Barta's bound for the XXZ model on a 19-site fragment of the honeycomb lattice

For 19 spins 1/2, H = Σ (SᵢˣSⱼˣ + SᵢʸSⱼʸ + 2 SᵢᶻSⱼᶻ) over 20 bonds: 1–2, 2–4, 3–4, 3–6, 4–7, 5–6, 6–8, 7–9, 8–9, 8–10, 10–11, 11–12, 11–14, 12–15, 13–14, 14–16, 15–17, 16–17, 17–18, 18–19. Bound the lowest energy E with total Sᶻ = 1/2, and the step from E to the lowest energy with Sᶻ = 3/2.

Bounds are rounded outwards (lower ones down, upper ones up) unless marked “about”, and the stars' minima are rounded down. Errors and the step's range come from the printed bounds.

Rotating the sublattice {1,4,6,9,10,12,14,17,19} by π about z (Marshall) makes every exchange element −1/2, so E ≥ min Hψ/ψ for any ψ > 0 on the 92,378 configurations with 9 spins down. If a counts antiparallel bonds, ψ = 1 has Hψ/ψ = 10 − 1.5a. As a is at most 20 and averages 20×2×9×10/(19×18) = 200/19, −20 ≤ E ≤ −5.789.

Take ψ = tᵃ with t = 1.59. Exchanging an antiparallel bond's spins adds −½t^(the change in a) to the diagonal energy. The worst configuration at each a:
a | configurations | down spins of the worst | Hψ/ψ
20 | 1 | {1,4,6,9,10,12,14,17,19} | −10 − ½(2t⁻¹ + 4t⁻² + 12t⁻³ + 2t⁻⁴) ≥ −13.070
19 | 6 | {1,4,6,9,10,12,14,17,18} | −9 − ½(t + 3t⁻¹ + 4t⁻² + 9t⁻³ + 2t⁻⁴) ≥ −12.806
18 | 43 | {2,3,5,7,8,11,14,15,18} | −8 − ½(t + 1 + 6t⁻¹ + 3t⁻² + 6t⁻³ + t⁻⁴) ≥ −12.600
17 | 192 | {1,4,6,9,10,12,14,16,19} | −7 − ½(t³ + t + 2 + t⁻¹ + 3t⁻² + 8t⁻³ + t⁻⁴) ≥ −12.786
16 | 681 | {1,3,6,9,10,12,14,17,18} | −6 − ½(t³ + 2t + 2 + 2t⁻¹ + 3t⁻² + 5t⁻³ + t⁻⁴) ≥ −12.523
15 | 2080 | {1,4,6,8,10,13,15,16,18} | −5 − ½(2t³ + 3 + 5t⁻¹ + 5t⁻³) ≥ −12.714
14 | 4906 | {1,4,6,9,11,12,14,16,19} | −4 − ½(2t³ + 2t² + t + 2t⁻¹ + 3t⁻² + 4t⁻³) ≥ −13.063
13 | 9052 | {1,3,6,8,9,12,14,17,18} | −3 − ½(2t³ + 2t² + 2t + 3t⁻¹ + 3t⁻² + t⁻³) ≥ −12.799
12 | 13,517 | {1,4,6,8,10,13,15,17,18} | −2 − ½(3t³ + 2t² + t + 1 + 3t⁻¹ + 2t⁻³) ≥ −13.045
11 | 16,200 | {2,4,5,7,10,11,14,17,18} | −1 − ½(3t³ + 2t² + 3t + 1 + 2t⁻¹) ≥ −13.072
10 | 15,986 | {2,4,5,7,10,11,12,17,18} | −½(t⁴ + 2t³ + 2t² + 3t + 1 + t⁻¹) ≥ −12.943
9 | 13,256 | {1,3,6,8,10,13,15,17,18} | 1 − ½(4t³ + 3t² + 2t) ≥ −12.422
8 | 8843 | {1,2,8,9,10,13,15,17,18} | 2 − ½(t⁴ + 3t³ + 3t² + t) ≥ −11.813
7 | 4800 | {1,2,5,6,8,10,15,16,17} | 3 − ½(6t³ + t²) ≥ −10.324
6 | 2005 | {1,2,8…12,18,19} | 4 − ½(2t⁴ + 2t³ + 2t²) ≥ −8.940
5 | 634 | {1,2,5,6,8,10,11,12,15} | 5 − ½(t⁴ + 4t³) ≥ −6.236
4 | 140 | {1…6,13,14,16} | 6 − ½(2t⁴ + 2t³) ≥ −4.411
3 | 30 | {1…7,18,19} | 7 − ½(t⁴ + t³ + t²) ≥ 0.530
2 | 4 | {1,2,3,4,6…10} | 8 − ½(t³ + t²) ≥ 4.726
1 | 2 | {1…9} | 9 − ½(t³) ≥ 6.990
So E ≥ −13.072. Raising t worsens the row a = 11, and lowering it a = 20. Numerically, those values of a hold 0.10% and 36% of the true state's weight.

For comparison, a star of d bonds with Sᶻ = m has its lowest level at −Δ/4 − ½√((d+1)²/4 + (Δ² − 1)m²) if |m| ≤ (d − 1)/2, where Δ = 2 is the zz coupling. Its polarized states, at Δd/4, lie higher. H is the sum of the stars of 1, 2 and 3 bonds around {1,4,6,9,10,12,14,17,19}, with the minima −0.5 − 2/4, −0.5 − ½√(1.5² + 3×0.5²) and −0.5 − ½√(2² + 3×1²), so E ≥ −2×1 − 3×1.367 − 4×1.823 = −13.393.

The eigenvector certifies −12.00150 ≤ E ≤ −12.00149. Barta's and Rayleigh's bounds, each optimized, with parameters counted after symmetry and errors relative to that upper end:
  tᵃ (1 parameter, 0.2 s): −13.070 (8.9%) and −10.989 (8.4%)
  a factor per bond and site (19 parameters, 0.7 s): −12.634 (5.3%) and −11.658 (2.9%)
  + pairs at distance 2 (33 parameters, 1 s): −12.418 (3.5%) and −11.874 (1.1%)
  + all pairs (89 parameters, 21 s): −12.220 (1.8%) and −11.975 (0.22%)
Rayleigh's best t is about 2.268, and at its unrounded value Barta's bound is about −39.3.

With 8 spins down, such functions give [−11.341, −10.898]. So by them alone the step lies between −11.341 + 11.975 = 0.634 and −10.898 + 12.22 = 1.322. That sector's eigenvector certifies [−10.98524, −10.98523], and the two eigenvectors narrow the difference to [1.01625, 1.01627].